Completing the square for a well with exponential walls

(a) A particle on the line has H = −d²/dx² + V with V = 9e^(−2x) + (1/2)e^x + (1/2)e^(2x) (ħ²/2m = 1). E₀ is its lowest energy. Bound E₀ from below by factorizing H, and from above by a trial state.
(b) As in (a), with V = 9e^(−2x) + e^x + (1/2)e^(2x).

Bounds are rounded outwards (lower ones down, upper ones up). Gaps, and the percentages by which bounds miss, come from the rounded numbers as printed.

(a) Put y = e^(−x) > 0, so that y′ = −y and V = 9y² + 1/(2y) + 1/(2y²).

For real W(x), integrating ‖ψ′ + Wψ‖² by parts gives H = A†A + U, with A = d/dx + W and U = V + W′ − W². As A†A ≥ 0, E₀ ≥ inf U, and a number lies under U if the difference can be written with no negative term.

With W = ay, U = (9 − a²)y² − ay + 1/(2y) + 1/(2y²), and inf U is largest near a = −0.972. For W = −y,
  W′ = y and W² = y²
  U = 8y² + y + 1/(2y) + 1/(2y²)
  y²(U − 21/4) = 8y⁴ + y³ − 21y²/4 + y/2 + 1/2 = (y − 1/2)²(8y² + 9y + 7/4) + 1/16 ≥ 0
so E₀ ≥ 21/4 = 5.25.

With W = by + a/y, U = (9 − b²)y² − by − 2ab + (a + 1/2)/y + (1/2 − a²)/y², and inf U is largest near a = 0.707 and b = −2.91. For W = 7/(10y) − 29y/10,
  W′ = 29y/10 + 7/(10y) and W² = 841y²/100 − 203/50 + 49/(100y²)
  U = 59y²/100 + 29y/10 + 203/50 + 6/(5y) + 1/(100y²)
  y²(U − 321/40) = 59y⁴/100 + 29y³/10 − 793y²/200 + 6y/5 + 1/100 = (y − 7/12)²(59y²/100 + 2153y/600 + 33/1600) + 131y/43200 + 229/76800 ≥ 0
so E₀ ≥ 321/40 > 8.02.

Upper bound. The mean energy of any trial state is at least E₀. Take ψ = φ = y⁴ e^(−7y), so that ψ′/φ = 7y − 4. Averaging over the normalized φ², ⟨yⁿ⁺¹⟩/⟨yⁿ⟩ = (n + 8)/14, so ⟨1/y²⟩ = 14/3, ⟨1/y⟩ = 2, ⟨y⟩ = 4/7 and ⟨y²⟩ = 18/49. Then
  kinetic = ⟨49y² − 56y + 16⟩ = 18 − 32 + 16 = 2
  potential = ⟨9y² + 1/(2y) + 1/(2y²)⟩ = 162/49 + 1 + 7/3 = 976/147
and E₀ ≤ 2 + 976/147 = 1270/147 < 8.64.

So 8.02 ≤ E₀ ≤ 8.64, a gap of 19% of the zero-point energy (3.23). Numerically (uncertified) E₀ ≈ 8.471. On the same scale the lower bounds 5.25 and 8.02 miss it by 100% and 14%, and the upper by 5.2%. In the numerical state, and for the last W, ⟨A†A⟩ makes up 7% of E₀ − 321/40 and ⟨U − 321/40⟩ the other 93%.

(b) Put y = e^(−x) > 0, so that y′ = −y and V = 9y² + 1/y + 1/(2y²).

With W = a/y, U = 9y² + (a + 1)/y + (1/2 − a²)/y², and inf U is largest near a = 0.271. For W = 1/(2y),
  W′ = 1/(2y) and W² = 1/(4y²)
  U = 9y² + 3/(2y) + 1/(4y²)
  y²(U − 6) = 9y⁴ − 6y² + 3y/2 + 1/4 = (y − 1/2)²(9y² + 9y + 3/4) + 1/16 ≥ 0
so E₀ ≥ 6.

With W = by + a/y, U = (9 − b²)y² − by − 2ab + (a + 1)/y + (1/2 − a²)/y², and inf U is largest near a = 0.707 and b = −2.73. For W = 7/(10y) − 27y/10,
  W′ = 27y/10 + 7/(10y) and W² = 729y²/100 − 189/50 + 49/(100y²)
  U = 171y²/100 + 27y/10 + 189/50 + 17/(10y) + 1/(100y²)
  y²(U − 53/6) = 171y⁴/100 + 27y³/10 − 379y²/75 + 17y/10 + 1/100 = (y − 3/5)²(171y²/100 + 594y/125 + 1/36) + 32y²/5625 + 212y/9375 ≥ 0
so E₀ ≥ 53/6 > 8.83.

With W = ky + b + a/y, U = (9 − k²)y² − (2bk + k)y − 2ak − b² + (−2ab + a + 1)/y + (1/2 − a²)/y², and inf U is largest near a = 0.707, b = 0.274 and k = −3.00. For W = −3y + 1/4 + 7/(10y),
  W′ = 3y + 7/(10y) and W² = 9y² − 3y/2 − 331/80 + 7/(20y) + 49/(100y²)
  U = 9y/2 + 331/80 + 27/(20y) + 1/(100y²)
  y²(U − 227/25) = 9y³/2 − 1977y²/400 + 27y/20 + 1/100 = (9/2)y(y − 11/20)² + (3/400)(y − 3/4)² + 37/6400 ≥ 0
so E₀ ≥ 227/25 = 9.08.

Upper bound. Take ψ = φ = y⁴ e^(−7y), so that ψ′/φ = 7y − 4. Averaging over the normalized φ², ⟨yⁿ⁺¹⟩/⟨yⁿ⟩ = (n + 8)/14, so ⟨1/y²⟩ = 14/3, ⟨1/y⟩ = 2, ⟨y⟩ = 4/7 and ⟨y²⟩ = 18/49. Then
  kinetic = ⟨49y² − 56y + 16⟩ = 18 − 32 + 16 = 2
  potential = ⟨9y² + 1/y + 1/(2y²)⟩ = 162/49 + 2 + 7/3 = 1123/147
and E₀ ≤ 2 + 1123/147 = 1417/147 < 9.64.

So 9.08 ≤ E₀ ≤ 9.64, a gap of 17% of the zero-point energy (3.31). Numerically (uncertified) E₀ ≈ 9.504. On the same scale the lower bounds 6.00, 8.83 and 9.08 miss it by 106%, 20% and 13%, and the upper by 4.1%. In the numerical state, and for the last W, ⟨A†A⟩ makes up 6% of E₀ − 227/25 and ⟨U − 227/25⟩ the other 94%.